Vibrational levels v = 0 to 7 of ²³Na¹³⁷Ba

The ²Σ⁺ state of ²³Na¹³⁷Ba, not rotating and with electron spin ignored, is modelled in cm⁻¹ on the whole line by

H = −0.7729 d²/dx² + V, V = 2671y² + 290y³ − 240y⁴ − 260y⁵, y = 1 − e⁻ˣ < 1.

Here x = 0.95(r − 3.961) for a bond length r in Å, and the reduced mass 19.684 u gives the kinetic coefficient K = 0.7729. V was fitted to B3LYP/def2-TZVPP energies from 3.49 to 4.77 Å (rms error 0.3 cm⁻¹ about its unrounded minimum) and made to keep a single well outside that range; the rounded numbers define H.

Enclose the eigenvalues E₀ < … < E₇. Could a single Morse curve have these 8 levels? All claims are about this model, not about experiment.

Bounds, including derived ones and any figure marked "at least", are rounded outwards (lower ones down, upper ones up). Unless stated otherwise, widths and differences come from the printed numbers.

A lower bound on E₇ from a trial function needs one on E₈ first. The Morse curve M = 2430(y + 0.006)² − 1 lies under V, since V − M ≈ 0.9125 − 29.16y + 241y² + 290y³ − 240y⁴ − 260y⁵ is never negative for y ≤ 1 (Sturm's theorem). Its levels, 87.19524(v + ½) − 0.7729(v + ½)² − 1, are lower bounds by the min–max principle: E₀ ≥ 42.4, E₁ ≥ 128.0, E₂ ≥ 212.1, E₃ ≥ 294.7, E₄ ≥ 375.7, E₅ ≥ 455.1, E₆ ≥ 533.1, E₇ ≥ 609.4 and E₈ ≥ 684.3.

As trial functions take φ_v = exp(−(58.2 − v)x − 58.3e⁻ˣ) L_v^(116.4 − 2v)(116.6e⁻ˣ), with L a Laguerre polynomial. They are the eigenfunctions of a Morse curve close to 2627(y + 0.00686)², and their mean energies ε and variances σ² are rational. Kato's inequalities, ε − σ²/(β − ε) ≤ E_v ≤ ε + σ²/(ε − α) for E_(v−1) ≤ α < ε < β ≤ E_(v+1), pass each level's best bound so far to its neighbour. Going down, the first step is 637.6338 − 29.461/(684.3 − 637.6338) for E₇. Going up from E₀ ≤ 45.287, the first step is 134.5557 + 16.212/89.2687 for E₁.

v | ε | σ² | lower | upper
0 | 45.2868 | 7.627 | 45.201 | 45.287
1 | 134.5557 | 16.212 | 134.370 | 134.738
2 | 222.3052 | 16.389 | 222.114 | 222.493
3 | 308.5164 | 13.648 | 308.354 | 308.676
4 | 393.1714 | 11.728 | 393.029 | 393.311
5 | 476.2531 | 12.988 | 476.093 | 476.410
6 | 557.7456 | 18.728 | 557.509 | 557.976
7 | 637.6338 | 29.461 | 637.002 | 638.004

Lehmann's method uses all functions at once: if (H − λ)(H − 684.3) is negative on a j-dimensional space, at least j levels lie between λ and 684.3, and as at most 8 lie below that, E_(8−j) > λ. Take exp(−(51.2 + k)x − 58.3e⁻ˣ) for k = 0, …, N − 1, which span φ₀ to φ₇ at N = 8. With Ritz values from above, the widths for some of the levels, in parts per million of the fundamental (89.33 cm⁻¹), are as follows. The first row is the table above, and the others are taken before rounding. Only the first row's time includes optimizing the exponents.

functions | E₀ | E₁ | E₃ | E₅ | E₆ | E₇ | time
one each | 960 | 4100 | 3600 | 3500 | 5200 | 11000 | 700 ms
N = 8 | <0.001 | 0.046 | 26 | 510 | 1200 | 5600 | 8 ms
N = 12 | <0.001 | <0.001 | <0.001 | 0.070 | 0.28 | 40 | 10 ms
N = 16 | <0.001 | <0.001 | <0.001 | <0.001 | <0.001 | <0.001 | 20 ms

For v = 2, 3 and 4, ε is provably below E_v (by up to 0.019), so the mean alone would have been a false upper bound. The best of these enclosures for ²³Na¹³⁷Ba, rounded outwards, are:

v | E_v | E_v − 2E_(v−1) + E_(v−2)
0 | [45.206548, 45.206549] | –
1 | [134.538971, 134.538972] | –
2 | [222.318920, 222.318921] | [−1.552476, −1.552472]
3 | [308.535527, 308.535528] | [−1.563344, −1.563340]
4 | [393.177729, 393.177730] | [−1.574407, −1.574403]
5 | [476.234320, 476.234321] | [−1.585613, −1.585609]
6 | [557.693993, 557.693994] | [−1.596920, −1.596916]
7 | [637.545396, 637.545397] | [−1.608272, −1.608268]

A Morse spectrum has equal second differences, so these levels are not one. Extrapolating it from the lowest three gives 21E₂ − 35E₁ + 15E₀ for v = 7. That lies in [637.931520, 637.931591], and is too high by at least 0.38 cm⁻¹.

Gaps and ratios use the printed bounds unless stated. Intermediate decimals and uncertified values are each rounded from full precision.